Two-orbital bosons with pair exchange on the triangular superlattice at filling 1/2

Each site of the infinite triangular superlattice (a triangular lattice with A on one of its three sublattices and B on the others) holds any number of bosons a and b, with n = n_a + n_b. An A site (1/3 of all) has 6 AB bonds, and a B site has 3 AB bonds and 3 BB bonds.
H = −Σ_AB K_ij − ½ Σ_BB K_ij + Σ u_i, with K_ij = a_i†a_j + b_i†b_j + h.c. and u = 9n(n − 1) − 3(a†² + b†²)(a² + b²), to which B sites add 8n.
Bound e, the lowest energy per site at mean density ⟨n⟩ = 1/2.

Bounds and percentage ranges are rounded outwards (lower ends down, upper ends up), and the tail's coefficients down. Gaps and other percentages come from the printed numbers.

Anderson's bound writes H as a sum of overlapping cluster Hamiltonians h, each at least its lowest level. A chemical potential handles the density: replacing u by v = u − 1.17n shifts e by −0.585. Each h conserves N = Σ n, so small N can be diagonalized (levels at or near the minimum are rounded down, to certified floors). For the tail of large N, h is bounded by a sum of one-site floors, since ±K_ij ≤ n_i + n_j, and (a†² + b†²)(a² + b²) ≤ n² gives u ≥ −9n + 6n² before the shift on B.
An AB bond, from A to B, has h = −K₁₂ + (1/6)v₁ + (2/9)v₂. For N = 0…3 the lowest levels are 0, −0.6552, −0.6556, 0.679. For whole n the floor is n² − 2.695n ≥ 2n − 5.39 on A and (4/3)n² − (667/450)n ≥ 2n − 967/450 on B, so h ≥ 2N − 7.5389, which is at least 0.4611 from N = 4 on.
A BB bond has h = −½K₁₂ + (1/9)(v₁ + v₂). For N = 0…2 the lowest levels are 0, 0.259, 0.797. For whole n the floor is (2/3)n² − (667/900)n ≥ n − 967/900 on each end, so h ≥ N − 967/450, which is at least 0.8511 from N = 3 on.
So e ≥ 0.585 + 2 × (−0.6556) + 0 ≥ −0.727.

Trial states bound e from above. The best Gutzwiller product of one-site states that was found has probabilities P(0), P(1), … ≈ 0.149, 0.667, 0.179, 0.005, <0.001, … with a condensate amplitude of 0.80 on A, and 0.780, 0.211, 0.009, <0.001, … with a condensate amplitude of 0.47 on B. From its unrounded amplitudes, on-site energy 1.762 and hopping −1.714 give e ≤ 0.048. Products of clusters of 2 sites, holding 1/6 of the AB bonds and 1/6 of the BB bonds, give 0.035. Those of 3 sites, holding 1/3 of the AB bonds and 1/3 of the BB bonds, give 0.020.

In the table, a cluster's bonds first have equal weights within a class, each with its share of its ends. Then each u, n and bond gets its own weight. The chemical potential is optimized for every entry. Sectors up to the listed N are certified one by one, on symmetric states, which hold the lowest level by Perron–Frobenius. Gaps from the reweighted bounds to 0.020 are relative to T = 1.71, the size of the hopping energy in the cluster product.
clusters | sites | N ≤ | states in the largest sector | e ≥ (equal) | e ≥ (reweighted) | gap | seconds
bonds | 2, 2 | 18 | 1330 | −0.726 | −0.591 | 36% | 0.8
pairs of adjacent bonds of one class | 3, 3, 3 | 7 | 416 | −0.644 | −0.403 | 25% | 0.5
triangles | 3 | 7 | 416 | −0.499 | −0.499 | 30% | 0.09
two triangles on one bond | 4, 4 | 8 | 3459 | −0.417 | −0.320 | 20% | 0.9

Once averaged over the lattice's symmetries, a state has the same ⟨n⟩, ⟨u⟩ and ⟨K⟩ throughout each class, and reweighting exploits that. The optimum of the equally weighted two triangles on one bond has these uncertified averages:
part | averages | its best share of the class's u or K
α: 1 A site of degree 3 | ⟨n⟩ = 1.23, ⟨u⟩ = 1.97 | 0.01
β: 1 B site of degree 3 | ⟨n⟩ = 0.24, ⟨u⟩ = 1.93 | <0.01
γ: 2 B sites of degree 2 | ⟨n⟩ = 0.27, ⟨u⟩ = 2.17 | <0.01
1 AB bond α–β | ⟨K⟩ = 1.05 | <0.01
2 AB bonds α–γ | ⟨K⟩ = 1.11 | <0.01
2 BB bonds β–γ | ⟨K⟩ = 0.50 | <0.01
δ: 2 A sites of degree 2 | ⟨n⟩ = 0.92, ⟨u⟩ = 0.64 | 0.99
ε: 2 B sites of degree 3 | ⟨n⟩ = 0.19, ⟨u⟩ = 1.59 | 1.00
4 AB bonds δ–ε | ⟨K⟩ = 0.77 | 1.00
1 BB bond ε–ε | ⟨K⟩ = 0.38 | 1.00
After reweighting, and leaving out any cluster whose bonds get almost no weight, ⟨u⟩ = 1.18 on A sites, ⟨u⟩ = 1.87 on B sites, ⟨K⟩ = 0.87 on AB bonds and ⟨K⟩ = 0.45 on BB bonds. Leaving the weights of n, of u or of the bonds unoptimized gives −0.354, −0.371 or −0.382. With all weights free, also making equivalent sites agree on every P(n) up to n = 4 adds nothing visible. Thus −0.320 ≤ e ≤ 0.020, and the Gutzwiller bound is too high by 1.6% to 22% of T.

With the hopping scaled by s, using reweighted two triangles on one bond:
s | e ≥ | Gutzwiller e ≤
1/4 | 0.854 | 0.941
1/2 | 0.541 | 0.742
3/4 | 0.143 | 0.439
5/4 | −0.832 | −0.409
3/2 | −1.378 | −0.911
2 | −2.529 | −1.992
As e is concave in s, the true hopping energy at s = 1 is at least (−2.529 − 0.02)/1 = −2.549 and at most (0.02 − 0.854)/0.75 = −1.112.